Weighted clusters for the transverse-field Ising ferromagnet on the trellis lattice with centred squares, J = (−1, −1, −1, −1), h = 2.5

Spins 1/2 with Pauli matrices X, Y, Z sit on the infinite trellis lattice with centred squares. Its 2D cell has three sites (A1, A2, B), and A1(1,0) is A1 shifted by (1,0) cells. Each cell's nine bonds form four symmetry classes:
class 1, J₁ = −1: A1–A1(1,0), A2–A2(1,0) (making chains)
class 2, J₂ = −1: A1–A2(0,−1), A1–A2(1,−1) (making chains)
class 3, J₃ = −1: A1–A2 (making dimers)
class 4, J₄ = −1: A1–B, A1–B(1,0), A2–B, A2–B(1,0) (spokes, making one-dimensional strands)
H = Σ J ZᵢZⱼ − h Σ Xᵢ counts each bond once, with h = 2.5. Bound the ground-state energy per site, e.

Bounds are rounded outwards (lower ones down, upper ones up). Gaps and percentages come from the printed numbers.

Let z₁, z₂, z₃, z₄ be the means of ⟨ZZ⟩ over each class and x(A), x(B) those of ⟨X⟩ over each letter's sites. Then e = −(2/3)z₁ − (2/3)z₂ − (1/3)z₃ − (4/3)z₄ − (5/3)x(A) − (5/6)x(B). A site's X term anticommutes with its half of its bonds, of norm 3.5 at an A site and 2 at a B site. Their squares add, so e ≥ −(2/3)√(2.5² + 3.5²) − (1/3)√(2.5² + 2²) ≥ −3.9347.

Any state bounds e from above. These repeat a unit along the given cell vectors, perhaps with commuting or disjoint gates on top, so that interval arithmetic can evaluate them on the infinite lattice.
optimized unit | repeated by | e ≤
three unentangled spins | (1,0) (0,1) | −3.5481
three spins with 9 commuting gates exp(−iθSᶻSᶻ), one a bond, in local axes | (1,0) (0,1) | −3.5525
one 15-site cluster | (4,1) (1,−1) | −3.5516
one 15-site cluster joined by three 4-site gates | (3,−1) (2,1) | −3.5525

For Anderson's cluster bound, spread one cell's total couplings, −2 for z₁, −2 for z₂, −1 for z₃, −4 for z₄, −5 for x(A) and −2.5 for x(B), over the matching terms in a cluster, to make an operator W. Averaged over its symmetry copies, ⟨W⟩ = 3e in the ground state, so e ≥ λ/3 for its lowest eigenvalue λ. The weights can be tuned, and other terms added with weights that cancel over equivalent places, since neither changes that average. These are four of 34 clusters tried with tuned weights, each the best trade-off of bound and simplicity in its size range, except II, picked as a weaker contrast:
I, B with its four neighbours and two further sites: B, A1, A2, A1(−1,0), A2(−1,0), A2(0,−1), A1(−1,1)
II, a triangle with four of its nine neighbours: A1, A2, B, A2(0,−1), A1(−1,1), A1(0,1), A2(1,−1)
III, B with its four neighbours and four further sites: B, A1, A2, A1(−1,0), A2(−1,0), B(1,0), B(−1,0), A2(0,−1), A1(−1,1)
IV, B with its four neighbours and six further sites: B, A1, A2, A1(−1,0), A2(−1,0), A2(0,−1), A1(−1,1), A1(0,1), A2(1,−1), A2(−1,−1), A1(−2,1)

The table has certified lower bounds on e, with the number of free weights in brackets. The gap is from a row's best bound to the best trial state's energy, relative to that energy's magnitude, 3.5525.
cluster | sites | bonds by class | equal weights | tuned weights | added pair terms | added three-site terms | gap | seconds
I | 7 | 2+4+2+4 | −3.6240 | −3.5644 (1) | none free | none free | 0.33% | 0.2
II | 7 | 2+4+1+2 | −3.6448 | −3.5857 (3) | −3.5857 (11) | −3.5857 (43) | 0.93% | 0.2
III | 9 | 2+4+2+8 | −3.6363 | −3.5587 (3) | −3.5585 (5) | −3.5584 (12) | 0.17% | 0.4
IV | 11 | 6+8+2+4 | −3.6536 | −3.5573 (4) | −3.5567 (14) | −3.5565 (58) | 0.11% | 7
On IV, tuned weights close 95% of the gap from −3.6536, added pair terms 0.59% and added three-site terms 0.20%.

Number the sites of I from 1 to 7. Each row's terms share its weight evenly.
for | terms | equal weight | mean in a ground state of that W | tuned weight
z₁ | 2–4, 3–5 | −2 | 0.888 | −2
z₂ | 2–6, 3–7, 4–6, 5–7 | −2 | 0.699 | −2
z₃ | 2–3, 4–5 | −1 | 0.880 | −1
z₄ | 1–2, 1–3, 1–4, 1–5 | −4 | 0.780 | −4
x(A) | 2, 3, 4, 5 | −10/3 | 0.345 | −4.3
x(A) | 6, 7 | −5/3 | 0.681 | −0.7
x(B) | 1 | −2.5 | 0.565 | −2.5
Equal weights let x(A) be 0.345 on site 2 but 0.681 on the equivalent site 6. Tuning gives these two terms the weights −1.1 and −0.35, and both means become 0.407 in a mixture of the tuned W's lowest states. With these rounded weights, interval Cholesky factorization proves W ≥ −10.6930, so e ≥ −3.5644.

The best lower bound is the table's entry for IV with added three-site terms, whose certificate isn't printed. So −3.5565 ≤ e ≤ −3.5525, which is 0.0044 to 0.0084 below the unentangled state's −3.5481. Quantum Monte Carlo on 864 sites at temperature 1/10 gives an uncertified −3.5532 ± 0.0006.
uncertified mean | optimum of cluster IV | best trial state | difference × coefficient in e
z₁ | 0.8552 | 0.8589 | −0.0025
z₂ | 0.8503 | 0.8588 | −0.0057
z₃ | 0.8518 | 0.8589 | −0.0024
z₄ | 0.7649 | 0.7685 | −0.0048
x(A) | 0.3849 | 0.3759 | 0.0150
x(B) | 0.5689 | 0.5640 | 0.0041
The last column adds up to 0.0037, which differs from cluster IV's gap of 0.0040 owing to rounding.

Retuning cluster IV, without added terms, at other values of h gives these bounds, beside some of its uncertified means:
h | e ≥ | x(A) | x(B)
1 | −3.0893 | 0.14 | 0.25
1.5 | −3.2007 | 0.22 | 0.36
2 | −3.3565 | 0.30 | 0.47
3 | −3.8048 | 0.49 | 0.66
3.5 | −4.1041 | 0.61 | 0.75
4.5 | −4.8646 | 0.83 | 0.89
Used as a trial state at another h, the original ground state has energy e + (−(2/3)x(A) − (1/3)x(B))(h − 2.5), which can't be below that row's bound. Since e ≤ −3.5525, h = 3 gives (2/3)x(A) + (1/3)x(B) ≤ (−3.8048 + 3.5525)/(−0.5) ≤ 0.505 and h = 2 gives (2/3)x(A) + (1/3)x(B) ≥ (−3.3565 + 3.5525)/0.5 ≥ 0.392.